Moment bounds for a ligand-centred triangle of ions of spin 1/2, 1 and 1

The cluster has seven orbitals and nine electrons, with model parameters in eV:
- ion A: orbital d₁ at ε = −1; U = 3
- ions B and C: orbitals d₁ and d₂ at ε = −3; U = 3, J = 0.5
- ligand L: orbitals x and y at ε = −8; U = 4, J = 0.8
Each atom has Σ εᵢnᵢ + U Σ nᵢ↑nᵢ↓, plus Kanamori's (U − 5J/2)nᵢnⱼ − 2J Sᵢ·Sⱼ + J(c†ᵢ↑c†ᵢ↓cⱼ↓cⱼ↑ + h.c.) for each pair of its orbitals. The hopping −t Σσ (c†ᵢσ cⱼσ + h.c.) has t = 1.5 for A(d₁)–L(x); t = −0.75 for B(d₁)–L(x) and C(d₁)–L(x); t = 1.3 for B(d₁)–L(y); t = −1.3 for C(d₁)–L(y).

E(S) is this finite model's lowest energy with total spin S, measured from −26 eV, the rounded minimum without hopping. Do high-degree operators on single atoms or bilinears between atoms give the better lower bound?

Bounds are rounded outwards (lower ones down, upper ones up). Gaps and percentages come from the printed numbers, and those marked ≤ are rounded up.

Writing n(s) for n electrons with spin s, the interacting atoms have these lowest energies at and near their fillings:
- A: 0(0) at 0; 1(1/2) at −1; 2(0) at 1
- B and C: 1(1/2) at −3; 2(0) at −3.5; 2(1) at −4.5; 3(1/2) at −2.5
- L: 2(0) at −12.8; 2(1) at −14.4; 3(1/2) at −16; 4(0) at −16

Without hopping, a lowest state has 1(1/2) on A, 2(1) on B, 2(1) on C and 4(0) on L, at −1 − 4.5 − 4.5 − 16. With it, numerical eigenvectors give E(1/2) ≤ −2.3801, E(3/2) ≤ −2.3616 and E(5/2) ≤ −2.0977. For certified lower bounds we minimize ⟨H⟩ over symmetric moments that make ⟨X†Y⟩ positive semidefinite for X and Y in one list for the whole cluster, in a state annihilated by Σnᵢ − 9, by the total Sᶻ − S and S⁺, and by operators that lead to an impossible sector. The list always has 1, c, c† and the bilinears within each atom.

One route adds the bilinears between atoms, which gives the D, Q and G conditions. The other makes each interacting atom's density matrix positive, and adds the spin-½ parts of its cubic operators c†cc and quintic ones c†c†ccc, with adjoints, in which just one orbital, a hopping one, appears an odd number of times. For example, with B's orbitals numbered in order, the commutator of c₁↑ with that atom's energy is −3c₁↑ + 3n₁↓c₁↑ + 1.5n₂↑c₁↑ + 2n₂↓c₁↑ − 0.5S⁻₂c₁↓ + 0.5c†₁↓c₂↓c₂↑. Spin dressing adds Sᶻc↑ + S⁻c↓, with an ion's spin and another atom's hopping electron.

constraints | moments for each S | seconds | E(1/2) ≥ | E(3/2) ≥ | E(5/2) ≥ | gap/|E(1/2)|
atomic density matrices | 228, 228, 228 | 0.7 | −4.367 | −3.278 | −2.1845 | 83%
those + cubic | 540, 540, 540 | 1.8 | −2.846 | −2.712 | −2.0978 | 20%
those + cubic + quintic | 1164, 1164, 1164 | 12 | −2.807 | −2.683 | −2.0978 | 18%
DQG | 697, 697, 697 | 3.4 | −2.4512 | −2.3652 | −2.0978 | 3.0%
DQG + atomic density matrices | 714, 714, 714 | 5.9 | −2.4512 | −2.3652 | −2.0978 | 3.0%
both routes | 1530, 1530, 1530 | 38 | −2.4455 | −2.3651 | −2.0978 | 2.7%
both + spin dressing | 2207, 2207, 2207 | 98 | −2.4359 | −2.3651 | −2.0978 | 2.3%

For the doublet, which hopping takes down to −2.38 eV, the atomic route leaves 6.0 times the gap that DQG does. The trial states put the quartet 18.5 meV above the doublet, and the table proves at least 15 meV. These are some uncertified optimal moments for S = 1/2, each rounded on its own, where a hop is Σσ (c†c + h.c.).

mean of | first row | with cubic | DQG | last row | trial state, symmetrized
electrons in A(d₁) | 1.000 | 1.118 | 1.170 | 1.173 | 1.179
electrons in B(d₁) | 1.000 | 1.087 | 1.151 | 1.155 | 1.195
electrons in B(d₂) | 1.500 | 1.219 | 1.083 | 1.073 | 1.000
electrons in C(d₁) | 1.000 | 1.087 | 1.151 | 1.155 | 1.195
electrons in C(d₂) | 1.500 | 1.219 | 1.083 | 1.073 | 1.000
electrons in L(x) | 1.500 | 1.626 | 1.675 | 1.684 | 1.708
electrons in L(y) | 1.500 | 1.645 | 1.686 | 1.687 | 1.722
spin squared on A | 0.750 | 0.616 | 0.583 | 0.585 | 0.586
spin squared on B | 1.375 | 1.473 | 1.600 | 1.614 | 1.716
spin squared on C | 1.375 | 1.473 | 1.600 | 1.614 | 1.716
hop A(d₁)–L(x) | 1.414 | 1.062 | 0.932 | 0.910 | 0.878
hop B(d₁)–L(x) | −0.707 | −0.540 | −0.490 | −0.475 | −0.441
hop B(d₁)–L(y) | 1.225 | 0.893 | 0.779 | 0.783 | 0.727
hop C(d₁)–L(x) | −0.707 | −0.540 | −0.490 | −0.475 | −0.441
spin product of A and B | −0.168 | −0.268 | −0.313 | −0.309 | −0.340

Scaling every hopping changes the comparison as follows, leaving out S = 5/2 (within 1 meV throughout).

S | factor | E(S) ≤ | with cubic | gap | DQG | gap
1/2 | 0.25 | −0.2014 | −0.2134 | 6.0% | −0.2029 | 0.74%
1/2 | 0.5 | −0.7292 | −0.839 | 15% | −0.7420 | 1.8%
1/2 | 2 | −8.0524 | −8.477 | 5.3% | −8.1430 | 1.1%
1/2 | 4 | −21.5852 | −21.880 | 1.4% | −21.6303 | 0.21%
3/2 | 0.25 | −0.20099 | −0.2114 | 5.2% | −0.20120 | 0.10%
3/2 | 0.5 | −0.7247 | −0.8182 | 13% | −0.7261 | 0.19%
3/2 | 2 | −6.8834 | −7.393 | 7.4% | −6.8862 | 0.041%
3/2 | 4 | −17.27749 | −17.782 | 2.9% | −17.27841 | ≤0.01%